The saturation field of the spin-½ XXZ chain of linked triangles

Each cell n ∈ ℤ has spins aₙ, bₙ and cₙ of length ½ (ħ = 1), and

H = H₀ − h Sᶻ_total, with H₀ = Σₙ [−(aˣₙbˣₙ + aʸₙbʸₙ) − (bˣₙcˣₙ + bʸₙcʸₙ) − (aˣₙcˣₙ + aʸₙcʸₙ) − 3 (aᶻₙbᶻₙ + bᶻₙcᶻₙ + aᶻₙcᶻₙ) + 1.5 (cˣₙaˣₙ₊₁ + cʸₙaʸₙ₊₁) + 4.5 cᶻₙaᶻₙ₊₁].

Bracket h_sat, the least h at which the polarized state is a ground state.

Bounds, and their ratios to the one-magnon threshold h₁, are rounded outwards (lower ones down, upper ones up), but values after ≈ are rounded to the nearest. Those ratios and the excesses come from the printed numbers.

The polarized state has ⟨H₀⟩ = −3 × 3 × 1/4 + 4.5 × 1/4 = −1.125 per cell. A magnon (one spin lowered by a step) of momentum k costs an eigenvalue of h + T, where the Hermitian matrix T has

T_aa = 0.75, T_bb = 3, T_cc = 0.75, T_ab = −0.5, T_ac = −0.5 + 0.75 e^(−ik), T_bc = −0.5.

With u = cos k, det(h + T) = h³ + 4.5h² + 0.75uh + 3.75h + 2.625u − 1.375. This is (h + 0.5)(h² + 4h + 2.5) at k = 0 and (h + 2)(h² + 2.5h − 2) at k = π. Over all k, the largest root in h occurs at k = π. Below it a magnon lowers the energy, so h_sat ≥ h₁ = (−5 + √57)/4 ≈ 0.63746.

For each spin let ν = ½ − Sᶻ and β = S⁺. Then, summing the quadratic form over sites, H = const + β†(h + T)β + V, with

V = Σₙ [−3 [ν(aₙ)ν(bₙ) + ν(bₙ)ν(cₙ) + ν(aₙ)ν(cₙ)] + 4.5 ν(cₙ)ν(aₙ₊₁)].

Magnons attract through ν(aₙ)ν(bₙ), ν(bₙ)ν(cₙ) and ν(aₙ)ν(cₙ), so h₁ might not suffice.

N magnons that change H₀ by E prove h_sat ≥ −E/N. On Bloch sums of the magnon pairs a₁b₁, a₁c₁, a₁a₂ and c₁c₂ with momentum 0, H₀ changes by [[0.75, −0.5, 0, 0], [−0.5, −1.5, 0.75, 0.75], [0, 0.75, 1.5, 0], [0, 0.75, 0, 1.5]], with lowest level at most −1.9222, so h_sat ≥ 0.9611, above h₁. Each row below limits the span from the first magnon to the last, in sites ordered a₁, b₁, c₁, a₂, …, which cramps the larger N.

N | greatest span | states | momentum | mean span | h_sat ≥ | above h₁?
2 | 48 | 144 | 0 | 2.1 | 1.06530 | yes
3 | 24 | 828 | π | 2.0 | 1.56330 | yes
4 | 16 | 1680 | 0 | 9.8 | 1.31493 | yes
5 | 12 | 1485 | π | 8.5 | 1.36079 | yes
6 | 12 | 2376 | 0 | 8.0 | 1.56333 | yes

The six magnons favour a₁b₁c₁a₃b₃c₃ (94%), a₁b₁c₁c₂b₃c₃ (1.5%) and a₁b₁a₂a₃b₃c₃ (1.5%), with the rest spread over other configurations.

From above, H is the sum of the translates of

K = −(aˣ₁bˣ₁ + aʸ₁bʸ₁) − (bˣ₁cˣ₁ + bʸ₁cʸ₁) − (aˣ₁cˣ₁ + aʸ₁cʸ₁) − 3 (aᶻ₁bᶻ₁ + bᶻ₁cᶻ₁ + aᶻ₁cᶻ₁) + (3/2) (cˣ₁aˣ₂ + cʸ₁aʸ₂) + (9/2) cᶻ₁aᶻ₂ − h[(1/2) (aᶻ₁ + aᶻ₂) + bᶻ₁ + cᶻ₁],

whose polarized state lies below all its states with 1, 2, 3 and 4 magnons beyond h ≈ 4.7094, 0.437, 0.986 and 0.000, so h_sat ≤ 4.710. Longer runs of sites, and added terms that cancel between translates, give these upper bounds:

best cluster tried of each length | equal shares | best terms added | excess over 1.56333 | time
a₁…a₂ | 4.710 | 1.634 | 4.5% | 0.03 s
a₁…b₂ | 3.337 | 1.5709 | 0.48% | 0.04 s
b₁…a₃ | 2.379 | 1.5648 | 0.094% | 0.09 s
a₁…a₃ | 3.577 | 1.56367 | 0.022% | 0.1 s
a₁…b₃ | 2.250 | 1.56342 | 0.0058% | 0.2 s
a₁…c₃ | 2.390 | 1.56339 | 0.0038% | 1 s
a₁…a₄ | 3.197 | 1.56338 | 0.0032% | 7 s

So 1.56333 ≤ h_sat ≤ 1.56338, which is 2.4 to 2.5 times h₁. The lower bound comes from the row with N = 6 and greatest span 12, and the upper from the row a₁…a₄, by separate certificates that are not printed.

With coupling g on cᶻₙaᶻₙ₊₁, and 2, 3 and 4 magnons kept within spans of only 32, 16 and 10 sites, which can understate or hide their binding:

g | h₁ | reached at | from 2 to 4 magnons | best upper bound on a₁…c₃
6.75 | (−11 + √1497)/16 ≈ 1.7307 | k = π | 2.3131 (N = 3) | 2.3133
9 | (−1 + √561)/8 ≈ 2.8357 | k = π | 3.2592 (N = 2) | 3.3085
13.5 | (2 + √66)/2 ≈ 5.0620 | k = π | 5.4892 (N = 2) | 5.5395